Combining N-representability conditions on a budget: the valence electrons of BeSe⁻ at 2.60 Å

BeSe⁻, with its nuclei 2.60 Å apart along z. We keep 9 electrons in 8 delocalized ROHF/def2-TZVP orbitals of the doublet, named by their main parts, and freeze the other 30. Filled in the mean field: 1 = σ(Be–Se) + s(Se), 2 = σ(Be–Se) − s(Se), 3 = px(Se), 4 = py(Se). Half filled: 5 = sp(Be). Empty: 6 = px(Be), 7 = py(Be), 8 = σ*(Be–Se).

H = Σ h_pq E_pq + ½ Σ (pq|rs)(E_pq E_rs − δ_qr E_ps), where E_pq = a_p†a_q + b_p†b_q, and a and b annihilate up and down electrons. Our bounds are for this finite model, defined by these rounded integrals, with h_pq = h_qp, (pq|rs) = (qp|rs) = (rs|pq) and all others zero. Repulsion integrals under 12 were replaced by their mean field. All energies are in millihartree.
h11 = −3221, h22 = −2449, h33 = −2555, h44 = −2555, h55 = −1656, h66 = −1689, h77 = −1689, h88 = −2161, h12 = 47, h15 = 51, h18 = 251, h25 = 347, h28 = 207, h36 = 181, h47 = 181, h58 = −317
(11|11) = 458, (11|22) = 337, (11|33) = 390, (11|44) = 390, (11|55) = 192, (11|66) = 207, (11|77) = 207, (11|88) = 323, (22|22) = 328, (22|33) = 294, (22|44) = 294, (22|55) = 234, (22|66) = 265, (22|77) = 265, (22|88) = 326, (33|33) = 372, (33|44) = 332, (33|55) = 180, (33|66) = 202, (33|77) = 195, (33|88) = 282, (44|44) = 372, (44|55) = 180, (44|66) = 195, (44|77) = 202, (44|88) = 282, (55|55) = 338, (55|66) = 301, (55|77) = 301, (55|88) = 260, (66|66) = 352, (66|77) = 316, (66|88) = 291, (77|77) = 352, (77|88) = 291, (88|88) = 349
(12|12) = 65, (13|13) = 80, (14|14) = 80, (15|15) = 14, (18|18) = 41, (23|23) = 17, (24|24) = 17, (25|25) = 42, (26|26) = 31, (27|27) = 31, (28|28) = 70, (34|34) = 20, (36|36) = 21, (47|47) = 21, (56|56) = 37, (57|57) = 37, (58|58) = 35, (67|67) = 18, (68|68) = 23, (78|78) = 23
(11|12) = −22, (11|15) = −13, (11|18) = −47, (11|25) = −77, (11|28) = −60, (11|36) = −51, (11|47) = −51, (11|58) = 62, (22|12) = 13, (22|15) = −12, (22|18) = −12, (22|25) = −37, (22|58) = 27, (33|12) = −16, (33|18) = −35, (33|25) = −57, (33|28) = −40, (33|36) = −45, (33|47) = −37, (33|58) = 47, (44|12) = −16, (44|18) = −35, (44|25) = −57, (44|28) = −40, (44|36) = −37, (44|47) = −45, (44|58) = 47, (55|12) = 27, (55|25) = 45, (55|28) = 27, (55|36) = 21, (55|47) = 21, (55|58) = −45, (66|12) = 39, (66|25) = 35, (66|28) = 62, (66|36) = 31, (66|47) = 25, (66|58) = −21, (77|12) = 39, (77|25) = 35, (77|28) = 62, (77|36) = 25, (77|47) = 31, (77|58) = −21, (88|12) = 35, (88|15) = −20, (88|18) = −23, (88|25) = −23, (88|28) = 27, (88|58) = 15
(12|15) = −27, (12|18) = −28, (12|25) = 12, (12|28) = 39, (12|36) = 19, (12|47) = 19, (13|16) = −19, (13|26) = 16, (14|17) = −19, (14|27) = 16, (15|18) = 20, (18|28) = 12, (25|28) = 28, (25|36) = 20, (25|47) = 20, (25|58) = −32, (26|56) = 25, (26|68) = 21, (27|57) = 25, (27|78) = 21, (28|36) = 28, (28|47) = 28, (28|58) = −23, (36|47) = 16, (36|58) = −16, (47|58) = −16

What is the best lower bound on the energy E of the lowest doublet that we can find, if the conditions that we add to P, Q and G may cost 2000 in all? The variational 2-RDM (two-electron reduced density matrix) lower bound, or bootstrap, is a semidefinite program. Its unknowns are the one- and two-body moments (expectation values), and it minimizes ⟨H⟩ under conditions that the true state meets. The moments that it finds, the minimizer, need not be those of any state. They can be taken real, and averaged over spin rotations and the changes of orbitals' signs that leave H unchanged. For an open shell, averaging over rotations makes the program smaller but the bound weaker. We start with the sum rules ⟨N⟩ = 9, ⟨E_pq N⟩ = 9⟨E_pq⟩ and ⟨S²⟩ = ¾, and with ⟨O†O⟩ ≥ 0 for every O that removes two electrons (the P condition), adds two (Q) or moves one (G).

For orbital 1, say, α1 = a1†a1, β1 = b1†b1, α1′ = 1 − α1, n1 = E11, m1 = 2 − n1, q1 = n1 − 1, S1 is its spin, and z1, s1 and d1 project on zero, single and double occupation. A configuration lists the number of electrons in each orbital. The upper bound comes from a truncated configuration-interaction (CI) trial state, here CISDT (up to three electrons moved from 22221000), at −12622.864. Its main configurations, with their weights rounded down, are 22221000 89.0%, 21221001 1.6%, 22121100 0.84%, 22211010 0.84%, 20221002 0.79%, 21121101 0.76%. We build several such states with the help of full CI, which is affordable here, and pick one with a small error. Full CI also guides the search, by showing how much is left to gain. Numbers are computed in floating point unless they are called proved. Proved bounds are rounded outwards. Unproved energies and gains can be off by 1 in their last digit, as we round them so that they add up. Working uses the printed numbers, an expectation value given without working uses the unrounded moments, and a 0 may be a small number rounded.

P, Q and G give −12636.393, which leaves a gap of 13.529. We show a few of the moments, rounded, in units of 10⁻³. We mostly pick ones that differ a lot from the trial state's, or that a test below depends on.
moment | meaning | trial state | minimizer
d6 | px(Be) doubly occupied | 11 | 25
d7 | py(Be) doubly occupied | 11 | 25
q5 | excess electrons in sp(Be) | −2 | 86
s5 | sp(Be) singly occupied | 961 | 894
m2n8 | holes in orbital 2 times electrons in σ*(Be–Se) | 74 | 131
S3·S6 | spin correlation of px(Se) and px(Be) | −19 | −18
E85 | an electron from sp(Be) to σ*(Be–Se) | 93 | 147
Against the trial state, the minimizer changes the terms of H that move no electrons by +35.22. Among the others, it saves most on moving an electron from sp(Be) to σ*(Be–Se) (−12.99), then an electron from orbital 2 to sp(Be) (−7.00), then a pair from orbital 2 to σ*(Be–Se) (−5.88).

Erdahl's T1 condition is ⟨O†O + OO†⟩ ≥ 0 for any sum O of products of three annihilators. The three-body terms cancel. T2 is like T1, but for products of a creator followed by two annihilators. The negative eigenvalues of the whole T1 matrix, over spin orbitals, add up to −438 in those units, with most weight on products of the orbitals 258 (10%), 558 (5%), 236 (5%) and 247 (5%). Those of T2 add up to −2053, led by 6†28 (3%), 7†28 (3%), 8†58 (3%) and 6†58 (3%).

To find the numbered tests, we scan thousands of simple inequalities at the minimizer, and pick a few that it breaks, favouring short ones with a large estimated gain.

(1) The spin of px(Se) can couple to px(Be) only while that holds one electron, and S3·S6 is −¾ in a singlet and ¼ in a triplet. So S3·S6 ≥ −¾ s6.
⟨¾ s6 + S3·S6⟩ = ¾(15) + (−18) = −6.75, which is impossible. The trial state gives 1.3.

(2) X = α5 + β6 + α8 − α2′ − β3′ takes integer values, so X(X − 1) ≥ 0.
⟨½X(X − 1)⟩ = ⟨α2′ + β3′ + α2′β3′ − α2′α5 − α2′β6 − α2′α8 − β3′α5 − β3′β6 − β3′α8 + α5β6 + α5α8 + β6α8⟩ = 58 + 46 + 8 − 33 − 18 − 37 − 31 − 26 − 8 + 11 + 4 + 12 = −14, which is impossible. The trial state gives 6.2.

(3) The spin of py(Se) can couple to py(Be) only while that holds one electron. So S4·S7 ≥ −¾ s7.
⟨¾ s7 + S4·S7⟩ = ¾(15) + (−18) = −6.75, which is impossible. The trial state gives 1.3.

(4) X = α5 + α8 − α2′ takes integer values, so X(X − 1) ≥ 0.
⟨½X(X − 1)⟩ = ⟨α2′ − α2′α5 − α2′α8 + α5α8⟩ = 58 − 33 − 37 + 4 = −8, which is impossible. The trial state gives 10.

T2′ extends T2 by letting each of its two squares add its own single annihilators, on any of the same orbitals, to O. Braces limit O to some orbitals. Three sets in braces give the orbitals for each of O's three factors. Doublet or quartet limits O to that spin. We can ask that a few orbitals have a positive reduced density matrix, with only the electron numbers and spins that the other orbitals can complete. Its higher moments are new unknowns, shared with any other condition on those orbitals. Three-positivity is ⟨O†O⟩ ≥ 0 for every O with terms of degree one and three, with the three-body moments as new unknowns.
A condition's cost is its number of Lagrange multipliers: one for an equation or inequality, and r(r + 1)/2 for each spin block with r rows, which makes 6304 for P, Q and G. Its least eigenvalue is that of its matrix at the current minimizer, in the moments' units, with a row for each distinct product of operators. Its gain is the rise in the bound when we add it and solve again. A density matrix has a row for each allowed state. Higher moments are chosen to make the least eigenvalue as large as possible, even where kept conditions share them.
These are the candidates, each tried on its own. Some come from the tests. The others are of types drawn at random, with any orbitals picked from many choices for a large estimated gain, at this minimizer or at the one with another candidate added.
condition | cost | least eigenvalue | gain
(a) density matrix of {4,7} | 15 | −1.1 | 0.155
(b) (4) for every choice of orbitals | 56 | – | 0.311
(c) density matrices of {2,5,6}, {2,5,7} and {2,5,8} | 315 | −1.3 | 3.510
(d) quartet T2 on {2,8}†{2,4,5,7,8}{3,4,5,7,8} | 465 | −14 | 1.199
(e) T2′ on {2,5,8} | 606 | −16 | 2.145
(f) quartet T2 on {6,7,8}†{2,4,6,7,8}{3,4,6,7,8} | 1035 | −8.0 | 0.824
(g) three-positivity on {4,6,7} | 1094 | −4.2 | 0.607
(h) T2 on {2,5,6,8}†{5,8}{2,5,6} | 1200 | −16 | 2.426

Do the gains add? We try some pairs.
conditions | cost | sum of their gains | gain together
(a) and (b) | 71 | 0.466 | 0.535
(a) and (d) | 480 | 1.354 | 1.497
(b) and (f) | 1091 | 1.135 | 1.484
(b) and (h) | 1256 | 2.737 | 2.467
(c) and (e) | 921 | 5.655 | 3.510
(c) and (f) | 1350 | 4.334 | 4.622
(c) and (g) | 1409 | 4.117 | 3.996
(c) and (h) | 1515 | 5.936 | 3.653
(d) and (f) | 1500 | 2.023 | 2.543
(e) and (g) | 1700 | 2.752 | 2.788
(f) and (g) | 2129 | 1.431 | 0.982
(f) and (h) | 2235 | 3.250 | 3.635
Of these pairs, (c) and (h) overlap most, by 2.283. (d) and (f) help each other most, by 0.520.

These are all the combinations that fit the budget and leave no room for another candidate.
conditions | cost | sum of their gains | gain together
(a), (b), (c), (d) and (e) | 1457 | 7.320 | 3.757
(a), (b), (c), (d) and (f) | 1886 | 5.999 | 4.622
(a), (b), (c), (d) and (g) | 1945 | 5.782 | 3.996
(a), (b), (c) and (h) | 1586 | 6.402 | 3.916
(a), (b), (d) and (h) | 1736 | 4.091 | 2.806
(a), (b), (e) and (f) | 1712 | 3.435 | 3.596
(a), (b), (e) and (g) | 1771 | 3.218 | 2.899
(a), (b), (e) and (h) | 1877 | 5.037 | 2.919
(a), (c), (d) and (h) | 1995 | 7.290 | 3.915
(a), (c), (e) and (f) | 1971 | 6.634 | 4.622
We keep (a), (b), (c), (d) and (f). Adding up the separate gains would have chosen (a), (b), (c), (d) and (e), and lost 0.865.

The gap is now 8.907. What is still wrong with the minimizer? The unit is now 10⁻⁴.
moment | meaning | trial state | minimizer
q5 | excess electrons in sp(Be) | −16 | 176
z1 | orbital 1 empty | 7 | 24
m2n8 | holes in orbital 2 times electrons in σ*(Be–Se) | 737 | 1060
S2·S5 | spin correlation of orbital 2 and sp(Be) | −77 | −234
E52 | an electron from orbital 2 to sp(Be) | 724 | 1072
Against the trial state, the minimizer changes the terms of H that move no electrons by +25.52. Among the others, it saves most on moving an electron from orbital 2 to sp(Be) (−8.03), then an electron from sp(Be) to σ*(Be–Se) (−4.56).

The negative eigenvalues of T1 add up to −2044, led by 228 (6%), 258 (5%), 358 (5%) and 458 (5%). Those of T2 add up to −10735, led by 6†28 (3%), 7†28 (3%), 6†58 (2%) and 7†58 (2%).

(5) The spin of orbital 1 can't pair fully with sp(Be) and σ*(Be–Se) at once. They have spin j ≤ 1, and its product with a spin ½ is at least −(j + 1)/2. So S1·(S5 + S8) ≥ −s1.
⟨s1 + S1·S5 + S1·S8⟩ = 13 + (−16) + (−6) = −9, which is impossible. The trial state gives 5.6.

(6) This tests the amplitude for moving an electron from orbital 1 to sp(Be) with the T1 operators u = a2a5a8 and v = a1a2a8, writing (u,v) for ⟨u†v + vu†⟩.
(u,u) = ⟨α2α5α8 + α2′α5′α8′⟩ = ⟨α2′ − α2′α5 − α2′α8 + α5α8⟩ = 579 − 387 − 287 + 96 = 1
(v,v) = ⟨α1α2α8 + α1′α2′α8′⟩ = ⟨α8 + α1′α2′ − α1′α8 − α2′α8⟩ = 404 + 9 − 30 − 287 = 96
(u,v) = ⟨a5†a1α2′ − a5†a1α8⟩ = 2 − 40 = −38
For O = 3u + v, (O,O) = 9(1) + 96 + 6(−38) = −123, which is impossible. The trial state gives 906.

Leaving out each addition in turn would lose 0.000, 0.000, 2.061, 0.000 and 0.865. So quartet T2 on {2,8}†{2,4,5,7,8}{3,4,5,7,8}, for one, could now be dropped. For comparison, P, Q and G would leave 8.878 with all of T1 at a cost of 15792, or 1.830 with all of T2′ at a cost of 164856.

For the member of the multiplet with Sz = S, which S₊ annihilates, instead of the average over rotations, P, Q and G alone would cost 18200 and leave an energy gap of 6.009.

For the conditions that we kept, the Lagrange multipliers write H as a constant plus terms with nonnegative expectation values (a sum-of-squares certificate, too long to print). Rounding them and the trial state, checking in exact arithmetic and rounding the result outwards proves −12631.771 ≤ E ≤ −12622.864.
Evaluating the certificate in the trial state shows where the remaining gap is, rounded so as to add up: 0.783 in P, 0.852 in Q, 5.162 in G, 0.068 in (4) for every choice of orbitals, 1.809 in the density matrices of {2,5,6}, {2,5,7} and {2,5,8} and 0.233 in quartet T2 on {6,7,8}†{2,4,6,7,8}{3,4,6,7,8}. The other conditions have under 0.001 each. Full CI gives −12623.229, so 0.365 of the gap is the trial state's own error.